An exciton moving across a magnetic field

An electron and a hole with mass ratio m_h/m_e = 3 have pseudomomentum K = 4 across a field B = 4, which puts their guiding centres K/B = 1 apart. In units with reduced mass and Coulomb coupling 1, their relative motion has H = ½(p + A)² + 1.5(x − 1)² + 1.5y² − 1/r, with A = (−y, x, 0). Enclose E, the lowest level with even parity under z → −z, in the 3D continuum.

Bounds, including intermediate ones, are rounded outwards (lower ones down, upper ones up). Gaps and percentages come from the printed numbers.

Expanded, H = H₀ − 1/r with H₀ = ½p² + 2ρ² − 3x + L_z + 1.5, where ρ² = x² + y². Its normal modes have Ω⁴ − 10Ω² + 9 = 0, or Ω = 1 and 3, and motion along z is free. So its spectrum in the sector starts at E₀ = 2.

By the diamagnetic inequality, 0.28(p + A)² − 1/r ≥ −0.5/0.56. The rest of H is at least 1.2302, so E ≥ 0.3373. Giving 0.19p² to the attraction puts its level n = 1 at −0.5/0.38. Then H₀ − 0.19p² has Ω⁴ − 6.96Ω² + 2.1904 = 0, or Ω = 0.57480 and 2.5748; and a classical minimum of −57/148, so it's at least 1.1896. Together, E ≥ −0.1262. From above, the trial function e^(−λr) with nℓ, m = 1s, 0 has ⟨H⟩ = 0.5λ² − λ + 1.5 + 4/λ², and λ = 2 gives E ≤ 2.5.

To prove E ≥ ε, show that H − ε has no negative eigenvalue. For a share t of the kinetic energy, write H − ε = [t(p² + λ²)/2 − 1/r] + W. The bracket is diagonal in the Sturmians, which are Coulomb functions with the common exponent λ and ⟨1/r⟩ = 1. Its entries are tλn − 1, with n = radial nodes + ℓ + 1, so only the first few are negative. If W ≥ 0, then W ≥ WP(PWP)⁻¹PW for any projector P (Aronszajn), and with P on a few Sturmians that leaves a finite matrix. For one function φ, with w = ⟨s, Wφ⟩ on each Sturmian s, the determinant changes sign, so that one negative eigenvalue is lifted, if ⟨φ, Wφ⟩ + Σw²/(tλn − 1) < 0. Sturmians left out of a table have w = 0.

Take t = 0.25, λ = 2.5 and ε = 0.76. Then H₀ − 0.125p² has Ω⁴ − 8Ω² + 4 = 0, or Ω = 0.7321 and 2.732; and a classical minimum of −0.1875, so it's at least 1.5445. That is at least ε + tλ²/2 = 1.54125, so W ≥ 0. For the single Sturmian φ with nℓ, m = 1s, 0, which L_z annihilates,
  Wφ = [1.875/r − 2.385 + 2ρ² − 3x]φ.
The table has each operator's element between s and φ at λ = 1. By scaling, w is their sum with the weights −2.385/2.5 = −0.954, 2/2.5³ = 0.128 and −3/2.5² = −0.48, plus 1.875 for s = φ.
s (nℓ, m) | overlap | ρ² | x | w | tλn − 1 | w²/(tλn − 1)
1s, 0 | 1 | 2 | 0 | 1.177 | −0.375 | −3.694
2s, 0 | −√2/2 | −3√2 | 0 | 0.1315 | 0.25 | 0.06917
2p, 1 | 0 | 0 | −1 | 0.4800 | 0.25 | 0.9216
2p, −1 | 0 | 0 | 1 | −0.4800 | 0.25 | 0.9216
3s, 0 | 0 | 2√3 | 0 | 0.4434 | 0.875 | 0.2247
3p, 1 | 0 | 0 | 1/2 | −0.2400 | 0.875 | 0.06583
3p, −1 | 0 | 0 | −1/2 | 0.2400 | 0.875 | 0.06583
3d, 0 | 0 | −√6 | 0 | −0.3135 | 0.875 | 0.1123
4s, 0 | 0 | −1 | 0 | −0.1280 | 1.5 | 0.011
4d, 0 | 0 | 1 | 0 | 0.1280 | 1.5 | 0.011
The last column and ⟨φ, Wφ⟩ = 1.177 add up to −0.11 < 0. That lifts the bracket's only negative entry, so E ≥ 0.76.

Now P takes all Sturmians with n ≤ N. The upper bound is Rayleigh–Ritz's in the same shells, with its own λ, and both are checked in interval arithmetic.
N | functions | λ | t | lower | upper | gap/binding | seconds, given λ
1 | 1 | 2.7 | 0.23 | 0.75 | 2.5 | 2.3 | 0.02
2 | 4 | 2.8 | 0.18 | 0.98 | 1.69 | 0.92 | 0.02
3 | 10 | 2.8 | 0.163 | 1.07 | 1.46 | 0.50 | 0.02
5 | 35 | 2.8 | 0.147 | 1.172 | 1.286 | 0.15 | 0.04
7 | 84 | 4 | 0.082 | 1.207 | 1.244 | 0.048 | 0.05
10 | 220 | 4 | 0.081 | 1.2229 | 1.2287 | 0.0075 | 0.2
14 | 560 | 4 | 0.08 | 1.22583 | 1.22651 | 8.8e-4 | 2
λ and t are only roughly tuned in each row, so a row can do worse than an earlier bound. The binding energy obeys 0.77349 ≤ E₀ − E ≤ 0.77417, and relative gaps use its lower end. The earlier lower bounds fall short of the best upper one by 115% (diamagnetic inequality), 175% (shared kinetic energy) and 60% (one-function projection).

Keeping only the lowest angular momenta, at N = 10 and the same λ, with t searched afresh:
max ℓ | its weight in ψ at N = 14 (uncertified) | lower | upper
0 | 0.4898 | 0.70 | 2.4
1 | 0.3077 | 1.03 | 1.58
2 | 0.1139 | 1.143 | 1.39
3 | 0.0538 | 1.185 | 1.302
4 | 0.0194 | 1.203 | 1.264

The best Ritz function's moments (uncertified), with the first trial's in brackets, are ⟨1/r⟩ ≈ 1.07 (2.00), ⟨x²⟩ ≈ 0.857 (0.250), ⟨y²⟩ ≈ 0.221 (0.250), ⟨z²⟩ ≈ 0.846 (0.250), ⟨x⟩ ≈ 0.768 (0) and ⟨L_z⟩ ≈ −0.598 (0).

Varying K/B, which leaves E₀ the same:
K/B | binding at least | at most
0.1 | 1.27415 | 1.27420
0.6 | 1.06100 | 1.06120
1 | 0.77349 | 0.77417
1.3 | 0.5904 | 0.6001